Lower bounds from smaller clusters, for charges (−1, −1, −1, −1, +4) of masses (10, 3, 3, 2, 1)

Five point charges move in continuous three-dimensional space, with H = Σ pᵢ²/2mᵢ + Σᵢ<ⱼ qᵢqⱼ/rᵢⱼ and ħ = 1. Particles 1 to 5 have charges −1, −1, −1, −1, +4 and masses 10, 3, 3, 2, 1. E is the bottom of the spectrum, at zero total momentum, with identical particles symmetric in space. Labels such as 15 name groups of particles. Bound E by splitting H.

Bounds are rounded outwards (lower ones down, upper ones up). Gaps, and percentages of them, come from the printed numbers.

If H is split into pieces, E is at least the sum of their ground energies. An attraction −g/r with kinetic energy νk²/2, where the momentum k is conjugate to the separation, has the ground energy −g²/(2ν). An isolated pair has ν = 1/mᵢ + 1/mⱼ:
attracting pairs | g | ν | energy alone
15 | 4 | 1.1 | −80/11
25, 35 | 4 | 4/3 | −6
45 | 4 | 1.5 | −16/3

Drop the repulsions (12, 13, 14, 23, 24, 34) and divide each particle's kinetic energy equally among its attractions. Rounded down, the pairs get ν₁₅ = 0.35; ν₂₅ = ν₃₅ = 7/12; ν₄₅ = 0.75, so E ≥ −½[16/0.35 + 2 × 16/(7/12) + 16/0.75] ≥ −60.953. Better, particle 5 gives 0.47 to 15, 0.23 to 25, 0.23 to 35 and 0.07 to 45. Then ν₁₅ = ν₄₅ = 0.57; ν₂₅ = ν₃₅ = 0.5633, and E ≥ −½[2 × 16/0.57 + 2 × 16/0.5633] ≥ −56.475.

At zero total momentum p₁ can be eliminated, and any combination Σcₙpₙ with cⱼ − cᵢ = 1 (and c₁ = 0) is conjugate to the separation of i and j. A semidefinite program picks
k₁₅ = 0.412p₂ + 0.412p₃ + 0.412p₄ + p₅, ν₁₅ = 0.72
k₂₅ = −0.597p₂ + 0.022p₃ + 0.022p₄ + 0.403p₅, ν₂₅ = 0.869
k₃₅ = 0.022p₂ − 0.597p₃ + 0.022p₄ + 0.403p₅, ν₃₅ = 0.869
k₄₅ = 0.017p₂ + 0.017p₃ − 0.692p₄ + 0.308p₅, ν₄₅ = 0.994
To three decimals, Σνk² is 0.433p₂² + 0.433p₃² + 0.599p₄² + 1.097p₅² + 0.199p₂·p₃ + 0.199p₂·p₄ + 0.201p₂·p₅ + 0.199p₃·p₄ + 0.201p₃·p₅ + 0.2p₄·p₅, and twice the kinetic energy is 0.433p₂² + 0.433p₃² + 0.6p₄² + 1.1p₅² + 0.2p₂·p₃ + 0.2p₂·p₄ + 0.2p₂·p₅ + 0.2p₃·p₄ + 0.2p₃·p₅ + 0.2p₄·p₅. Unrounded, the latter minus the former is positive semidefinite. So E ≥ −½[16/0.72 + 2 × 16/0.869 + 16/0.994] ≥ −37.572.

A triple can also keep part of a repulsion. Each takes a positive part of the kinetic form, which fixes its three ν (rounded here, with their shares of the isolated values; the rest of each is spent in triples that lack that pair). Its energy is at least inf (hφ)/φ for its Hamiltonian h and any φ > 0 (Barta). Here log φ is a polynomial of 255 terms in compactified distances, and Bernstein expansions verify the infimum. With optimized shares:
125 (and likewise 135): potential −1.44/r₁₅ − 1.76/r₂₅ + 1/r₁₂, with ν₁₅ = 0.3463 (31%), ν₂₅ = 0.5148 (39%), ν₁₂ = 0.0947 (22%). Its pair 25 alone would have −3.009, and the triple is above −4.4758.
145: potential −1.12/r₁₅ − 1.48/r₄₅ + 1/r₁₄, with ν₁₅ = 0.2570 (23%), ν₄₅ = 0.4650 (31%), ν₁₄ = 0.1099 (18%). Its pair 15 alone would have −2.440, and the triple is above −3.1729.
235: potential −1.24/r₂₅ − 1.24/r₃₅ + 1/r₂₃, with ν₂₅ = 0.3327 (25%), ν₃₅ = 0.3327 (25%), ν₂₃ = 0.0981 (15%). Its pair 25 alone would have −2.311, and the triple is above −2.8970.
245 (and likewise 345): potential −1/r₂₅ − 1.26/r₄₅ + 1/r₂₄, with ν₂₅ = 0.2637 (20%), ν₄₅ = 0.3796 (25%), ν₂₄ = 0.1228 (15%). Its pair 45 alone would have −2.091, and the triple is above −2.3373.
So E ≥ −2 × 4.4758 − 3.1729 − 2.8970 − 2 × 2.3373 ≥ −19.697.

From above, 300 correlated Gaussians give E ≤ −18.225, in ball arithmetic. Relative to that energy:
pieces | E ≥ | gap | seconds
pairs, equal shares | −60.953 | 234% | –
pairs, tuned shares | −56.475 | 210% | –
pairs, mixed momenta | −37.572 | 106% | 0.03
triples | −19.697 | 8.1% | 110
Thus −19.697 ≤ E ≤ −18.225, from the row for triples. Triples close 92% of the gap that pairs leave.

The rest is uncertified. The triples' own trial energies add up to −19.625, so up to about 4.9% of their gap comes from bounding them, and the rest from the splitting. With the repulsions dropped, the best triples would give about −36.5. In the Gaussian state the repulsion is 5.12 (12, 13), 2.00 (14), 2.04 (23) and 3.34 (24, 34), or 65% of the pairs' gap of 19.347. Each triple's mean in that state exceeds its bound. The last column is the loss, relative to |E|, of the best splitting without that triple and its copies.
triple | mean | excess, over all copies | loss without it
125 (×2) | −4.2108 | 0.5300 | 33%
145 | −2.9379 | 0.2350 | 13%
235 | −2.6475 | 0.2495 | 12%
245 (×2) | −2.1092 | 0.4562 | 21%

The relaxations' optimal ⟨1/r⟩, beside the Gaussian state's:
pairs | coupling | pairs' optimum | triples' optimum | Gaussians
12, 13 | +1 | dropped | 2.3 | 2.56
14 | +1 | dropped | 1.9 | 2.00
15 | −4 | 5.56 | 4.1 | 4.05
23 | +1 | dropped | 1.8 | 2.04
24, 34 | +1 | dropped | 1.5 | 1.67
25, 35 | −4 | 4.60 | 3.0 | 2.97
45 | −4 | 4.02 | 2.5 | 2.25